Delsarte–Yudin bounds for 53 pure states on ℂP² with the long-range repulsion −r

N = 53 pure states of a system with 3 levels act as classical particles. Unit vectors x and y have the distance r = √(1 − |⟨x,y⟩|²). The energy E sums −r over all 1378 pairs, and E₀ is its minimum.

Bounds are rounded outwards (lower ones down, upper ones up). Gaps come from the printed bounds, and shares of the gap are rounded so that they add up.

With t = |⟨x,y⟩|², a pair has f(t) = −(1 − t)^(1/2). The zonal polynomials of ℂP² are P₁ = (3t − 1)/2, P₂ = (10t² − 8t + 1)/3, P₃ = (35t³ − 45t² + 15t − 1)/4, P₄ = (126t⁴ − 224t³ + 126t² − 24t + 1)/5, P₅ = (462t⁵ − 1050t⁴ + 840t³ − 280t² + 35t − 1)/6, … By the addition theorem, each structure factor S_k = 1 + (2/53) Σ_pairs P_k(t) is a sum of squares. For h = Σ c_k P_k,
E = 1404.5 c₀ − 26.5 h(1) + Σ_pairs (f − h) + 26.5 Σ_(k≥1) c_k S_k,
so E₀ ≥ 1404.5 c₀ − 26.5 h(1) if h ≤ f and c₁, c₂, … ≥ 0.

Where should h touch f? The uniform moments are ⟨t^j⟩ = 1/3, 1/6, 1/10, 1/15, 1/21, … If S₁ to S_m vanished, a particle's 52 partners would have Σ t^j = 53⟨t^j⟩ − 1 = 50/3, 47/6, 43/10, 38/15, 32/21, … up to j = m. Rule m, the Gauss or Radau quadrature for these sums, puts w partners at each root t of a polynomial. As f's derivatives are nonnegative, its Hermite interpolant there is an h ≤ f. Each has c_k ≥ 0, and proves E₀ ≥ 26.5 Σ w f. The last column is the rule's own 1 + Σ w P_(m+1)(t), which no real configuration can make negative. All entries are calculated from the unrounded t and w.
m | polynomial | t (w) | f(t) | lower bound | S_(m+1)
1 | 78t − 25 | 0.321 (52) | −0.8243 | −1135.9 | −8.3
2 | t(100t − 47) | 0 (16.54), 0.470 (35.46) | −1.000, −0.7280 | −1122.41 | −5.4
3 | 440t² − 316t + 35 | 0.137 (30.51), 0.581 (21.49) | −0.9291, −0.6470 | −1119.662 | −1.7
4 | t(175t² − 145t + 23) | 0 (6.53), 0.214 (28.15), 0.615 (17.32) | −1.000, −0.8867, −0.6206 | −1119.3509 | 0.78
At m = 5, 595t³ − 405t² + 15t + 7 has a root outside (0, 1). Rule 4 has S₆ = 4.2, S₇ = −1.4, S₈ = 0.94, S₉ = 1.1, S₁₀ = 1.5.

For an explicit h of degree 4, round the nodes to 0, 0.2, 0.2, 0.6, 0.6 (doubled where h is tangent). Calculated unrounded and shown to 7 decimals, f's divided differences are
order 0: −1, −0.8944272, −0.8944272, −0.6324555, −0.6324555
order 1: 0.527864, 0.559017, 0.6549291, 0.7905694
order 2: 0.1557647, 0.2397804, 0.3391007
order 3: 0.1400261, 0.2483007
order 4: 0.1804578
h = −1 + 0.527864t + 0.1557647t(t − 0.2) + 0.1400261t(t − 0.2)² + 0.1804578t(t − 0.2)²(t − 0.6)
= −1 + 0.4979812t + 0.1502825t² − 0.0404317t³ + 0.1804578t⁴
= −0.8009719 + 0.4509621 P₁ + 0.0990948 P₂ + 0.0320437 P₃ + 0.007161 P₄.
Here f − h = t(t − 0.2)²(t − 0.6)² f⁽⁵⁾(ξ)/120 ≥ 0, h(1) = −0.2117103 and E₀ ≥ −1119.355.

Rule 4 violates S₇ ≥ 0. Linear programs go further, with h ≤ f proved in interval arithmetic.
degree | k > 4 held at S_k ≈ 0 | nearest shells t (w) with w ≥ 0.01, uncertified | lower bound | next S_k ≤ −0.002 (k ≤ 18) | seconds
7 | 7 | 0.027 (9.2), 0.232 (25.96), 0.618 (16.83) | −1119.3371 | S₈ = −0.40 | 0.05
8 | 7, 8 | 0.078 (7.82), 0.244 (23.59), 0.619 (16.63) | −1119.3331 | – | 0.05

The best of 1000 numerical descents has, numerically, 15 kinds of site, with t from 0.0005 to 0.708. Its verified energy gives −1119.3331 ≤ E₀ ≤ −1119.2768. Random positions average −1102.40, so the correlation energy (the amount that the upper bound saves) is 16.88. Relative to the correlation energy, the gap is 98% at degree 1, 19% at 2, 2.3% at 3, 0.44% at 4, 0.36% at 7 and 0.33% at 8.

Of the remaining gap of 0.0563, Σ (f − h) supplies 55.5% (all shares are uncertified, and from unrounded values). Here the trial's pairs are assigned to the relaxed optimum's nearest shell in t:
r | partners, relaxed | partners, trial | share of gap
0.617 | 16.6 | 16.75 | 45.0%
0.870 | 23.6 | 20.38 | 9.6%
0.960 | 7.82 | 10.72 | 0.6%
1.000 | 3.95 | 4.15 | 0.3%
The S_k supply 44.5%. Forbidding P_k at degree 8 adds the last column to the relative gap. A 0 means zero within the solvers' tolerance.
k | c_k | relaxed S_k | trial S_k | share of gap | loss
1 | 0.451 | 0 | 1.8×10⁻⁷ | under 0.1% | 1100%
2 | 0.0997 | 0 | 0.00012 | 0.5% | 81%
3 | 0.0327 | 0 | 0.0025 | 3.9% | 17%
4 | 0.00762 | 0 | 0.031 | 11.1% | 1.5%
5 | 0 | 1.1 | 1.5 | 0% | 0
6 | 0 | 3.2 | 2.2 | 0% | 0
7 | 0.000830 | 0 | 0.42 | 16.3% | 0.11%
8 | 0.000444 | 0 | 0.61 | 12.7% | 0.024%

No slack term can exceed the gap, so a ground state has every r ≥ 0.21 (by interval bounds on the last f − h; the trial's least is 0.541) and S₁ ≤ 0.0563/(26.5c₁) ≤ 0.0048.